Bound states of a network with four attractive vertices and one lead

The wires are AB, AC, BI, CE, DF, EH, EJ, HI, HK of length 1; CD, FG, GJ of length 2. A half-infinite lead starts at D. A continuous ψ has the energy ∫ψ′² + Σαψ(vertex)², with α = −2 at D and H; α = −1 at G and I; α = 0 at E and K; α = 1 at A, B, C, F and J. Count the levels λ = −κ² below the continuum, and bound them.

Bounds on λ and κ are rounded outwards (lower ones down, upper ones up), and for the supersolution κ coth κℓ is rounded down and κ/sinh κℓ up. Percentages and factors come from the printed bounds, and are rounded up.

For given vertex values, named after the vertices, the least energy is approached with ψ linear on the wires and nearly constant on the leads:

3A² + 3B² + 7C²/2 − D²/2 + 3E² + 5F²/2 + H² + I² + 5J²/2 + K² − 2AB − 2AC − 2BI − CD − 2CE − 2DF − 2EH − 2EJ − FG − GJ − 2HI − 2HK
= (K − H)² + 3(A − B/3 − C/3)² + (8/3)(B − C/8 − 3I/8)² − (1/2)(D + C + 2F)² + (9/2)(F + 2C/9 − G/9)² − (1/18)(G − 2C + 9J)² + (5/8)(I − C/5 − 8H/5)² − (8/5)(H + C/8 + 5E/8)² + (29/8)(C − 7E/29 − 8J/29)² + (99/29)(E − 4J/11)² + (69/11)J².

With three negative squares, there are exactly three negative levels.

Cutting every wire at its midpoint lowers all levels, and forcing ψ = 0 at a vertex's neighbours raises the lowest. Either way, each attractive vertex is left at the centre of a star, whose κ solves one equation.

vertex | cut star | pinned star
D | κ[1 + tanh(κ/2) + tanh(κ)] = 2, κ ≤ 0.926 | κ[1 + coth(κ) + coth(2κ)] = 2, κ ≥ 0.368
G | κ[2 tanh(κ)] = 1, κ ≤ 0.772 | unbound: Σ1/ℓ = 1 ≥ 1
H | κ[3 tanh(κ/2)] = 2, κ ≤ 1.223 | unbound: Σ1/ℓ = 3 ≥ 2
I | κ[2 tanh(κ/2)] = 1, κ ≤ 1.044 | unbound: Σ1/ℓ = 2 ≥ 1

So −1.50 ≤ λ₁ ≤ −0.135.

For given vertex values, the least energy plus κ²∫ψ² is a quadratic form. Its matrix Q has the diagonal α + κ×(leads) + Σκ coth κℓ and the off-diagonals −κ/sinh κℓ. At κ = 0.82, (κ coth κℓ, κ/sinh κℓ) is (1.214, 0.897) for ℓ = 1; (0.884, 0.331) for ℓ = 2. Rounded down and applied to (5, 12, 5, 4, 15, 2, 4, 50, 39, 5, 37), Q gives

A: 3.428×5 − 0.897×(12 + 5) = 1.891
B: 3.428×12 − 0.897×(5 + 39) = 1.668
C: 4.312×5 − 0.897×(5 + 15) − 0.331×4 = 2.296
D: 0.918×4 − 0.331×5 − 0.897×2 = 0.223
E: 3.642×15 − 0.897×(5 + 50 + 5) = 0.81
F: 3.098×2 − 0.897×4 − 0.331×4 = 1.284
G: 0.768×4 − 0.331×(2 + 5) = 0.755
H: 1.642×50 − 0.897×(15 + 39 + 37) = 0.473
I: 1.428×39 − 0.897×(12 + 50) = 0.078
J: 3.098×5 − 0.897×15 − 0.331×4 = 0.711
K: 1.214×37 − 0.897×50 = 0.068

Such a positive vector with no negative row (a supersolution) makes Q positive semidefinite, so λ₁ ≥ −0.6724. In general Q has one negative pivot for each level below −κ². Take the pivots from A to K.

At κ = 0.809 they are 3.42, 3.18, 4.04, 0.866, 3.42, 2.15, 0.699, 1.39, 0.578, 2.60, 0.0020, and at 0.808 the negative one is K's −0.0044, so −0.6545 ≤ λ₁ ≤ −0.6528.
At κ = 0.592 they are 3.23, 2.95, 3.64, 0.377, 3.07, 0.441, 0.066, 0.959, −0.093, 9.68, 0.293, and at 0.591 the negative ones are I's −0.16 and K's −0.23, so −0.3505 ≤ λ₂ ≤ −0.3492.
At κ = 0.303 they are 3.06, 2.74, 3.27, −0.175, 2.91, 7.92, 0.092, 0.746, −0.628, 0.074, 0.840, and at 0.302 the negative ones are D's −0.18, I's −0.63 and K's −0.11, so −0.09181 ≤ λ₃ ≤ −0.09120.

Against those upper bounds, κ² of the deepest cut stars overstates the binding energies by at most a factor of 2.3, a factor of 3.2 and a factor of 9.5, and the supersolution, with κ set just above the numerical ground state's, overstates the first by at most 3.1%.

With R the inverse of the zero-energy form's matrix, changing one α by −1/Rᵥᵥ makes that form singular, and a level passes through zero.

vertex | α | Rᵥᵥ | the count becomes
A | 1 | 86/207 | 4 for α < −121/86 ≈ −1.41
B | 1 | 86/207 | 4 for α < −121/86 ≈ −1.41
C | 1 | 65/207 | 4 for α < −142/65 ≈ −2.18
D | −2 | −265/207 | 2 for α ≥ −323/265 ≈ −1.22
E | 0 | 65/207 | 4 for α < −207/65 ≈ −3.18
F | 1 | 11/69 | 4 for α < −58/11 ≈ −5.27
G | −1 | −5.918 | 2 for α ≥ about −0.831
H | −2 | −100/207 | 2 for α ≥ 7/100 ≈ 0.0700
I | −1 | 65/207 | 4 for α < −272/65 ≈ −4.18
J | 1 | 11/69 | 4 for α < −58/11 ≈ −5.27
K | 0 | 107/207 | 4 for α < −207/107 ≈ −1.93